Lehmann's bounds on three ¹Σ⁺ levels of NeHe¹⁰⁺ at R = 0.3 bohr

Two electrons move in the continuum around fixed nuclei: Ne and He are a distance R apart, where R = 0.3. In atomic units Ĥ = h₁ + h₂ + 1/r₁₂, with h = −∇²/2 − 10/r_Ne − 2/r_He. Energies omit the nuclear repulsion, 20/0.3 ≈ 66.667. The point group is C∞v, of whose rotations about the z axis only multiples of 45° are used to sort the states. In the sector ¹Σ⁺ (totally symmetric), the levels are E₀ ≤ E₁ ≤ …, with each multiplet counted once. Enclose the lowest few together.

Energy bounds are rounded outwards (lower ones and ρ down, upper ones up), and certified gaps are rounded up. Heights above E₀ and their percentages come from the printed bounds.

The states of h below −3.8 are counted by the eigenvalues above 1 of its Birman–Schwinger kernel. Expanding that in 1300 Sturmians, with a bound on the rest, shows that eigenvalue number 31 is at most 0.882, so there are only 30: 10×σ + 6×π + 3×δ + φ. Gaussian orbitals |i⟩ approximate those, and 3×π + 5×σ + δ more allow for correlation. Bounds on their residuals prove h ≥ Σ eᵢ|i⟩⟨i| − 3.8(1 − P), where P projects on all 43. These are the main ones used below, with their radius about the centre of charge, their mean inverse distance from each kind of centre (which shows where they sit) and their e:

orbital | √⟨r²⟩ | ⟨1/r_Ne⟩ | ⟨1/r_He⟩ | e
1σ | 0.177 | 10.00 | 3.42 | −56.720
2σ | 0.443 | 3.08 | 4.11 | −19.599
3σ | 0.605 | 2.66 | 1.65 | −15.679
4σ | 1.1 | 1.34 | 1.57 | −8.374
5σ | 0.92 | 1.40 | 1.48 | −8.216
6σ | 1.3 | 1.22 | 0.90 | −7.273
7σ | 2.0 | 0.75 | 0.84 | −4.645

Without repulsion a configuration has its bare energy, the sum of its e. A state with an electron outside P is only known to lie above −56.720 − 3.8 = −60.520, a ceiling on every bound from these orbitals. Bazley's projection restores part of the repulsion: by Cauchy–Schwarz, 1/r₁₂ is at least the operator that is (Q r₁₂ Q)⁻¹ on a set Q of configurations and 0 elsewhere, so that replacement lowers every level.

Alone in Q, a configuration is lifted by 1/⟨r₁₂⟩, which is less than its true ⟨1/r₁₂⟩, while the others stay at their bare energies. The lowest few are:

sector | configuration | bare | ⟨r₁₂⟩ | bare + 1/⟨r₁₂⟩ | ⟨1/r₁₂⟩
¹Σ⁺ | (1σ)² | −56.720 − 56.720 = −113.440 | 0.2180 | −108.85 | 6.26
¹Σ⁺ | 1σ 2σ | −56.720 − 19.599 = −76.319 | 0.4362 | −74.03 | 3.13
¹Σ⁺ | 1σ 3σ | −56.720 − 15.679 = −72.399 | 0.5603 | −70.61 | 2.52
¹Σ⁺ | 1σ 4σ | −56.720 − 8.374 = −65.094 | 1.033 | −64.13 | 1.33
¹Σ⁺ | 1σ 5σ | −56.720 − 8.216 = −64.936 | 0.8748 | −63.79 | 1.40
¹Σ⁺ | 1σ 6σ | −56.720 − 7.273 = −63.993 | 1.211 | −63.17 | 1.18
¹Σ⁺ | 1σ 7σ | −56.720 − 4.645 = −61.365 | 1.885 | −60.83 | 0.746

That projection supplies a ρ ≤ Eₙ. Take the lowest n Ritz functions ψ of K correlated Gaussians, with upper bounds λ and residuals r = (Ĥ − λ)ψ. If their matrix of (Ĥ − x)(Ĥ − ρ) has k negative eigenvalues, then at least k levels lie between x and ρ, so Eₙ₋ₖ > x. That is Lehmann's bound. Even with half its kinetic energy, h is certified to stay above −108. So with T the electrons' kinetic energy and any s > 0, Ĥ + c ≥ (T + s)/2 for c = 216 + s/2. Dividing the product by Ĥ + c gives a weighted bound, in which (ρ + c)μ takes the place of ‖r‖² when x is near λ, for a certified μ ≥ 2⟨r|(T + s)⁻¹|r⟩. For comparison, "one by one" estimates the gap from applying that to single functions from the top down, each taking as its ρ the better of the result for the level above and Bazley's bound on it.

¹Σ⁺ has 15·16/2 (σ⊗σ) + 9·10/2 (π⊗π) + 4·5/2 (δ⊗δ) + 1·2/2 (φ⊗φ) = 176 configurations. With Q made from the lowest orbitals:

orbitals | size of Q | E₀ ≥ | E₁ ≥ | E₂ ≥ | E₃ ≥
1 | 1 | −108.854 | −76.319 | −72.399 | −65.094
2 | 3 | −108.782 | −73.982 | −72.399 | −65.094
4 | 4 | −108.768 | −73.977 | −72.399 | −65.094
5 | 7 | −108.665 | −73.972 | −70.529 | −65.094
7 | 16 | −108.646 | −73.873 | −70.525 | −64.076
13 | 22 | −108.640 | −73.869 | −70.523 | −64.075
17 | 52 | −108.607 | −73.837 | −70.439 | −64.025
30 | 83 | −108.594 | −73.835 | −70.413 | −64.025
35 | 126 | −108.410 | −73.656 | −70.256 | −63.914
43 | 176 | −107.754 | −73.438 | −70.076 | −63.850

Take n = 3, ρ = −63.85, s = 50 and c = 241. In brackets is each Ritz value's gap to its weighted lower bound, with both rounded outwards:

K | λ₀ | λ₁ | λ₂ | seconds
12 | −107.032 (3.097) | −72.541 (27.295) | −69.461 (25.191) | 0.4
24 | −107.265 (0.591) | −73.172 (6.214) | −69.893 (4.994) | 1.0
48 | −107.318 (0.059) | −73.291 (0.602) | −69.978 (0.668) | 2.4
96 | −107.3232 (0.0064) | −73.303 (0.061) | −69.988 (0.057) | 5.7
192 | −107.32375 (0.00061) | −73.3045 (0.0075) | −69.9887 (0.0085) | 19
384 | −107.323797 (0.000065) | −73.30467 (0.00095) | −69.9888 (0.0012) | 73

At K = 384, the certified gaps compare with the estimates from the matrix's diagonal alone:

level | ‖r‖²/(ρ − λ) | unweighted gap | μ(ρ + c)/(ρ − λ) | weighted gap | one by one
E₀ | 51.9/43.473797 ≈ 1.2 | 1.3 | 1.56×10⁻⁵·177.15/43.473797 ≈ 6.4×10⁻⁵ | 0.000065 | 7.7×10⁻⁵
E₁ | 45.1/9.45467 ≈ 4.8 | 6.7 | 4.97×10⁻⁵·177.15/9.45467 ≈ 0.00093 | 0.00095 | 0.0026
E₂ | 61.0/6.1388 ≈ 9.9 | 8.1 | 3.96×10⁻⁵·177.15/6.1388 ≈ 0.0011 | 0.0012 | 0.0011

level | leading configurations (uncertified) | best enclosure | height above E₀
E₀ | (1σ)² over 99% | [−107.323862, −107.323797] | —
E₁ | 1σ 2σ 99% | [−73.30562, −73.30467] | [34.018177, 34.019192] (±0.0015%)
E₂ | 1σ 3σ 98% | [−69.9900, −69.9888] | [37.333797, 37.335062] (±0.0017%)